Stretching zero-point energy of the dimethylammonium ion

Consider the 8 bonds to hydrogen of the dimethylammonium ion (SMILES C[NH2+]C), leaving out all other motion: 1, 2, 3 and 4 are C–H (1.097 Å, a = 1.91 Å⁻¹); 5 and 6 are C–H (1.098 Å, a = 1.91 Å⁻¹); 7 and 8 are N–H (1.030 Å, a = 2.15 Å⁻¹). With Δrᵢ a bond's extension and aᵢ its Morse parameter, let xᵢ = aᵢΔrᵢ ∈ ℝ, pᵢ = −i∂/∂xᵢ and yᵢ = 1 − exp(−xᵢ). Wilson's kinetic matrix and B3LYP/def2-SVP force constants, rounded and without couplings under 0.4%, give symmetric matrices g and f. In cm⁻¹, H = p·gp + y·fy, with

p·gp = 66.1(p₁² + p₂² + p₃² + p₄² + p₅² + p₆²) + 82.9(p₇² + p₈²) − 3.5(p₁p₂ + p₁p₅ + p₂p₅ + p₃p₄ + p₃p₆ + p₄p₆) − 2.9p₇p₈,
y·fy = 37900(y₁² + y₂² + y₃² + y₄²) + 37800(y₅² + y₆²) + 35800(y₇² + y₈²) + 470y₇y₈.

Bound its lowest eigenvalue E. All claims are about this model, not about experiment.

Bounds, including any figure marked "at least", are rounded outwards (lower ones down, upper ones up); within lower bounds, ε and d·η/2 are rounded up, and the bonds' energies down. The percentages below come from the printed numbers.

Uncoupled, each bond would be a Morse oscillator with energy √(gᵢᵢfᵢᵢ) − gᵢᵢ/4, in all 4·1566.254 + 2·1564.165 + 2·1702.011 = 12797.368. Since |2gᵢⱼpᵢpⱼ| ≤ ε(gᵢᵢpᵢ² + gⱼⱼpⱼ²) for ε = |gᵢⱼ|/√(gᵢᵢgⱼⱼ), and likewise for f, paying for the cross terms leaves the shares (0.946, 0.946, 0.946, 0.946, 0.946, 0.946, 0.982, 0.982) of the gᵢᵢ and (1, 1, 1, 1, 1, 1, 0.993, 0.993) of the fᵢᵢ. So E ≥ 4·1523.81 + 2·1521.78 + 2·1680.82 = 12500.44, and with one quantum in bond 5 the next level is at least 15450.22.

Completing a square with any vector field F(x) gives p·gp ≥ div F − F·g⁻¹F. Take F = N(y − η) for a matrix N with diagonal d, so that div F = Σdᵢ(1 − yᵢ), and put η = f⁻¹d/2. What remains is a quadratic form, and

E ≥ tr N − d·η/2 whenever f − Nᵀg⁻¹N ⪰ 0.

For N = diag(1540.3, 1540.3, 1540.3, 1540.3, 1538.2, 1538.2, 1713.1, 1713.1) that matrix has the pivots 1960, 1470, 1960, 1470, 4.03, 4.03, 389, 8.28, and E ≥ 12663.8 − 134.62. The choice N = √(gf) makes the matrix vanish. Its trace is half the sum of the harmonic frequencies 3079.2, 3079.2, 3204.4, 3204.4, 3207.2, 3207.2, 3426.4, 3464.0, which before their rounding is at least 12936.032. It has d = (1582.50, 1582.50, 1582.50, 1582.50, 1580.41, 1580.41, 1722.61, 1722.61) and η = (0.0209, 0.0209, 0.0209, 0.0209, 0.0209, 0.0209, 0.0239, 0.0239), whose unrounded values give d·η/2 ≤ 140.289.

From above, take the product of exp(−bᵢ(1 − mᵢ)xᵢ + bᵢyᵢ), with b = (23.95, 23.95, 23.95, 23.95, 23.91, 23.91, 20.78, 20.78) and means ⟨y⟩ = m = (0.0209, 0.0209, 0.0209, 0.0209, 0.0209, 0.0209, 0.0239, 0.0239). Its energy is 6328.93 (kinetic) + 6328.30 (variances) + 140.41 (m·fm). Ritz's method multiplies it by polynomials in y. Each distance below is to the best opposite bound, 12795.758190 or 12795.758192, relative to the anharmonic correction 140.289.

method | bound | distance | time
N diagonal | ≥ 12529.18 | 190% | 40 ms
N on bonds that meet (22 entries) | ≥ 12795.743 | 0.011% | 20 ms
N full (64 entries) | ≥ 12795.743 | 0.011% | 20 ms
degree 0 (1 function) | ≤ 12797.7 | 1.4% | 40 ms
degree 2 (45 functions) | ≤ 12795.786 | 0.020% | 50 ms
degree 4 (495 functions) | ≤ 12795.758238 | 3.4×10⁻⁵% | 70 ms
degree 6 (3003 functions) | ≤ 12795.758192 | 1.4×10⁻⁶% | 200 ms

Temple's inequality, with the variance 0.002762 at degree 6 and the next level's bound 15450.22, gives E ≥ 12795.758190. That beats the full N. So 12795.758190 ≤ E ≤ 12795.758192 for the dimethylammonium ion, and the uncoupled value is too high by at least 1.6.

Forcing some entries of N to zero, and maximizing its trace again, shows what the 5 kinds of pair with the largest |NᵢⱼNⱼᵢ| are worth; the loss is the fall in the lower bound. Couplings are relative to the geometric mean of the diagonal, and the correlation of the y's is the Ritz state's.

pairs | bonds | in g | in f | correlation | loss
(1,2) (3,4) | C–H, C–H | −0.026 | 0 | −0.013 | 82
(1,5) (2,5) (3,6) (4,6) | C–H, C–H | −0.026 | 0 | −0.013 | 120
(7,8) | N–H, N–H | −0.017 | 0.007 | −0.012 | 18
(1,3) (2,4) | C–H, C–H | 0 | 0 | 0.000 | <0.3
(1,4) (2,3) | C–H, C–H | 0 | 0 | 0.000 | <0.3

For other masses, recalculate the full N, and the Ritz value at degree 6 with b and m adapted to the new g. A deuteron on bond 1 makes g₁₁ = 35.61 and 12381.997 ≤ E ≤ 12382.014. A deuteron on bond 5 makes g₅₅ = 35.61 and 12382.553 ≤ E ≤ 12382.570. A deuteron on bond 7 makes g₇₇ = 44.27 and 12341.419 ≤ E ≤ 12341.434. In this model deuterium therefore prefers bond 7 (N–H), by at least 40 cm⁻¹.

Gaps and ratios use the printed bounds unless stated. Intermediate decimals and uncertified values are each rounded from full precision. The final lower bound is from Temple's inequality.